The 4fφ level of BHe⁶⁺ at R = 2 bohr

An electron in ℝ³ has H = −½Δ − 5/r_A − 2/r_B in atomic units, with A and B fixed 2 apart. In ξ = (r_A+r_B)/2 and η = (r_B−r_A)/2, 4fφ has axial angular momentum m = 3, no node in ξ and no node in η. We enclose the 4fφ eigenvalue E.

Bounds are rounded outwards (lower ones down, upper ones up). Gaps and percentages come from the printed numbers, unless stated otherwise.

At R = 0 the level is the 4f state of charge 7, at −49/32. At large R, 4fφ becomes A's n = 4 parabolic state with n₁ = 0, n₂ = 0, at −25/32.

With E = −(1/2)p², 2r_Ar_B(H−E) splits into
X = −∂(ξ²−1)∂ + 9/(ξ²−1) + p²(ξ²−1) − 14ξ on ξ > 1 and Y = −∂(1−η²)∂ + 9/(1−η²) + p²(1−η²) − 6η on |η| < 1.
Let α be X's lowest eigenvalue, and β Y's lowest. Both grow with p, and they cancel at the p of 4fφ. So any p and λ with α ≥ λ ≥ −β prove E ≥ −(1/2)p², and the reverse inequalities prove the reverse.

For a lower bound take p = 1.67 and λ = −13.8, and put ν = 14/2p = 700/167 and x = 3.34(ξ−1). Expand in Laguerre functions, f = x^(3/2) e^(−x/2) Σ cₖLₖ⁽³⁾(x), whose squared norms go as the binomials C(k+3,3). X is the diagonal 6.68(k+2) − ν(ν−1) − 14, plus D†D with D = x d/dx + x/2 − 533/167, minus 15.03/(x+6.68). D†D is a sum of squares that link neighbouring k. The last term is −9/4 plus more squares, since f²x/(x+6.68) is the minimum of (f−d)² + xd²/6.68 over a second series d with coefficients dₖ. Dropping the squares that reach k ≥ 2 can only lower X + 13.8. It leaves a diagonal tail ≥ 10.8 and this form, exact in the proof and rounded here:
−2.468c₀² + 16.85c₁² + (1.692c₀ + 4c₁)² + 2.25(c₀ − d₀)² + 9(c₁ − d₁)² + 1.347(d₀ − d₁)².
Gaussian elimination, here and below on the exact form, gives the pivots 3.60 (d₀), 1.24 (c₀), 9.27 (d₁), 2.73 (c₁). Each negative one counts an eigenvalue under λ, and with no negative pivot, α ≥ −13.8.

On series Σ (2l+1)uₗPₗ⁽³⁾(η) of associated Legendre functions, Y − 13.8 has the form Σ C(l+3,6)[(2l+1)(l²+l−19.8)uₗ² + 6(l+4)(uₗ−uₗ₊₁)² + 2.7889(l+4)(l+5)(uₗ−uₗ₊₂)²/(2l+3)]. Dropping the squares that reach l ≥ 7 leaves a tail ≥ 36.2 and this symmetric 4×4 band matrix:
l | diagonal | to l+1 | to l+2 | pivot
3 | 4.753 | −42 | −17.35 | 4.75
4 | 518.4 | −336 | −127.8 | 147
5 | 5007 | −1512 | – | 3318
6 | 25882 | – | – | 24641
With no negative pivot, β ≥ 13.8 and E ≥ −(1/2)(1.67)² ≥ −1.395.

For an upper bound keep every square, but set the coefficients with k ≥ 2 or l ≥ 7 to zero, which can only raise α and β. At p = 1.65, λ = −14 and ν = 140/33, X + 14 gives
−2.806c₀² + 15.18c₁² + (1.742c₀ + 4c₁)² + 4(0.7424c₁)² + 2.25(c₀ − d₀)² + 9(c₁ − d₁)² + 1.364(d₀ − d₁)² + 6.818d₁²,
which is about −0.31 at (d₀, c₀, d₁, c₁) = (3, 5, 0, −1), so α < −14. Y − 14 gives Σ C(l+3,6)[(2l+1)(l²+l−20)uₗ² + 6(l+4)(uₗ−uₗ₊₁)² + 2.7225(l+4)(l+5)(uₗ−uₗ₊₂)²/(2l+3)], which is about −15 at (u₃, u₄, u₅, u₆) = (9, 1, 0, 0). So β < 14 and E < −1.361.

Keeping N Laguerre and L Legendre terms, and tuning p, gives these bounds on E. The spreads are the distances between the two bounds on α, and on β, at the true p.
N | L | α spread | β spread | lower | upper | gap/(−E) | time
0 | 0 | – | – | −2.37 | none | – | 10 ms
2 | 2 | 0.08 | 3 | −1.64 | −1.37 | 20% | 8 ms
2 | 4 | 0.08 | 0.007 | −1.3810 | −1.3754 | 0.41% | 8 ms
3 | 4 | 0.0001 | 0.007 | −1.37747 | −1.37701 | 0.033% | 7 ms
3 | 6 | 0.0001 | 3×10⁻⁶ | −1.3770274 | −1.3770196 | 0.00057% | 7 ms
4 | 6 | 2×10⁻⁶ | 3×10⁻⁶ | −1.37702251 | −1.37702218 | 2.4×10⁻⁵% | 7 ms
5 | 8 | 1×10⁻⁷ | 3×10⁻¹⁰ | −1.3770222472 | −1.3770222404 | 4.9×10⁻⁷% | 8 ms
The first row, with no squares, solves 8p + 7/p − 49/p² = 10.25. With long cuts but one whole group of squares omitted, the bound is −1.81 without 6(1−η) (31% too low), −1.58 without p²(1−η²) (15% too low), −1.49 without D†D (8.2% too low) and −1.443 without the differences of the dₖ (4.8% too low).

Uncertified, the eigenfunctions of X and Y for 4fφ have ⟨ξ⟩ = 2.661, ⟨ξ²⟩ = 7.667, ⟨η⟩ = 0.176 and ⟨η²⟩ = 0.138. So ⟨1/r_A⟩ = (2.661 + 0.176)/(7.667 − 0.138) = 0.377, ⟨1/r_B⟩ = (2.661 − 0.176)/(7.667 − 0.138) = 0.330. Their unrounded values give ⟨−½Δ⟩ = 1.17 and, by the virial theorem, dE/dR = 0.11.

Going through the united atom's n = 4 shell, cuts that reach a gap of 0.01% before rounding give:
level | ξ, η nodes | p | N | L | E
4sσ | 3, 0 | 1.5 | 6 | 6 | [−1.1596, −1.1595]
4pσ | 2, 1 | 1.6 | 5 | 7 | [−1.3425, −1.3423]
4pπ | 2, 0 | 1.6 | 4 | 6 | [−1.2256, −1.2255]
4dσ | 1, 2 | 1.9 | 4 | 8 | [−1.7993, −1.7991]
4dπ | 1, 1 | 1.7 | 4 | 6 | [−1.4508, −1.4506]
4dδ | 1, 0 | 1.6 | 4 | 5 | [−1.3049, −1.3048]
4fσ | 0, 3 | 1.9 | 4 | 8 | [−1.8443, −1.8441]
4fπ | 0, 2 | 1.8 | 4 | 7 | [−1.6455, −1.6454]
4fδ | 0, 1 | 1.7 | 3 | 6 | [−1.4885, −1.4884]
4fφ | 0, 0 | 1.7 | 3 | 5 | [−1.3771, −1.3770]
This proves 4fσ < 4dσ < 4fπ < 4fδ < 4dπ < 4fφ < 4pσ < 4dδ < 4pπ < 4sσ.